Free energy of the Ising antiferromagnet on the triangular lattice

The infinite triangular lattice has a site at each integer (x,y). Bonds join sites that differ by (1,0), (0,1) or (1,−1). Each site has a spin + or −, and δᵢⱼ is 1 for equal spins and 0 otherwise. The Boltzmann weight has a factor (3/4)^δᵢⱼ for each bond. Up to a shift of the energy's zero, that is H = −ΣJσᵢσⱼ with βJ = −0.144. Z sums these weights on a box of N sites with free boundaries. Bound p = lim (ln Z)/N, which is −βf per site.

Bounds are rounded outwards (lower ones down, upper ones up). Gaps and percentages come from the printed numbers.

The best product state found is uniform. By Gibbs–Bogoliubov, p is at least any state's entropy plus its mean log weight, here ln 2 + (3/2) ln(3/4), so p ≥ 0.2616.

Order the sites by y, then x, and write the weight as a product of one factor W per site, which depends on that site and on a few earlier ones, its shield. Summing over the last site turns its W into a number R(shield), and so on backwards, so each site multiplies Z by between min R and max R. Moving a positive factor from some sites in one W to their translates in another leaves p unchanged, and can make R more even. Site 0 is the origin, and its shield is the first k of 1, 2, … = (−1,0), (1,−1), (0,−1), (2,−1), (3,−1), (−2,0), (4,−1), (−3,0), (5,−1), (−4,0), (6,−1), (−5,0), (7,−1). Shield states are listed up to reversing all spins.

With nothing moved, only the sites that interact with site 0 matter.
W = (3/4)^(δ₀₁ + δ₀₂ + δ₀₃), so R(+++) = 27/64 + 1 = 91/64, R(++−) = R(+−+) = R(+−−) = 9/16 + 3/4 = 21/16.
Hence 21/16 ≤ e^p ≤ 91/64, and 0.271 ≤ p ≤ 0.352.

At k = 3, move factors from 1,3 to 0,2 and 2,3 to 0,1.
W = (3/4)^(δ₀₁ + δ₀₂ + δ₀₃) · (27/26)^(δ₀₁ + δ₀₂ − δ₁₃ − δ₂₃), so R(+++) = 0.422 + 0.927 = 1.349, R(++−) = 0.607 + 0.750 = 1.357, R(+−+) = R(+−−) = 0.563 + 0.750 = 1.313.
Hence, rounding outwards, 1.312 ≤ e^p ≤ 1.357, and 0.271 ≤ p ≤ 0.306.

At k = 4, move factors from 1,2 to 0,4; 1,3 to 0,2 and 2,3 to 0,1.
W = (3/4)^(δ₀₁ + δ₀₂ + δ₀₃) · (39/38)^(δ₀₄ − δ₁₂) · (28/27)^(δ₀₁ + δ₀₂ − δ₁₃ − δ₂₃), so R(++++) = 0.422 + 0.906 = 1.328, R(+++−) = 0.411 + 0.930 = 1.341, R(++−+) = 0.605 + 0.731 = 1.336, R(++−−) = 0.589 + 0.750 = 1.339, R(+−++) = R(+−−−) = 0.577 + 0.750 = 1.327, R(+−+−) = R(+−−+) = 0.5625 + 0.7697 ≈ 1.332.
Hence, rounding outwards, 1.327 ≤ e^p ≤ 1.341, and 0.282 ≤ p ≤ 0.294.

Next, arbitrary moved factors are optimized for each side separately, the lower one by a local search. The upper bound is then the Markov entropy decomposition, which replaces the entropy per site by that of a site given its shield. Gaps are relative to Δ = p − 0.2616, the gain over uniformly random states, which is 0.0261 at the midpoint of the best bounds.
k | shield states | p ≥ | p ≤ | gap/Δ | time
3 | 4 | 0.271 | 0.303 | 123% | 0.09 s
4 | 8 | 0.2857 | 0.2896 | 15% | 0.09 s
5 | 16 | 0.2857 | 0.2893 | 14% | 0.09 s
6 | 32 | 0.28747 | 0.28790 | 1.6% | 0.1 s
7 | 64 | 0.28748 | 0.28789 | 1.6% | 0.1 s
9 | 256 | 0.287667 | 0.287705 | 0.15% | 0.2 s
11 | 1,024 | 0.2876848 | 0.2876874 | 0.010% | 0.7 s
13 | 4,096 | 0.287686027 | 0.287686089 | 0.00024% | 12 s

Adding (−2,0) at k = 6 divides the gap by 8.4, while adding (4,−1) at k = 7 removes 4.7% of it. The Bethe approximation, 0.2926, lies 19% of Δ above the best upper bound. At k = 9, the upper bound is 0.352 with nothing moved, no better with one-site factors, 0.287766 with pairs, no better with triples and 0.287705 with four-site factors, as with all factors.

The local distribution that attains the k = 13 upper bound has, uncertified, ⟨δᵢⱼ⟩ = 0.444, against 0.500 in the product state. With the weight (3/4)^(δᵢⱼ) changed to w^(δᵢⱼ), w = 125/167 gives p ≤ 0.285023119 and w = 1503/2000 gives p ≤ 0.290350837. As p is convex in ln w, with slope 3⟨δᵢⱼ⟩, chords to p ≥ 0.287686027 prove 0.44426 ≤ ⟨δᵢⱼ⟩ ≤ 0.44458, averaged over bonds. For the entropy s = p − 3⟨δᵢⱼ⟩ ln(3/4) that means 0.67110 ≤ s ≤ 0.67138, out of ln 2 = 0.693.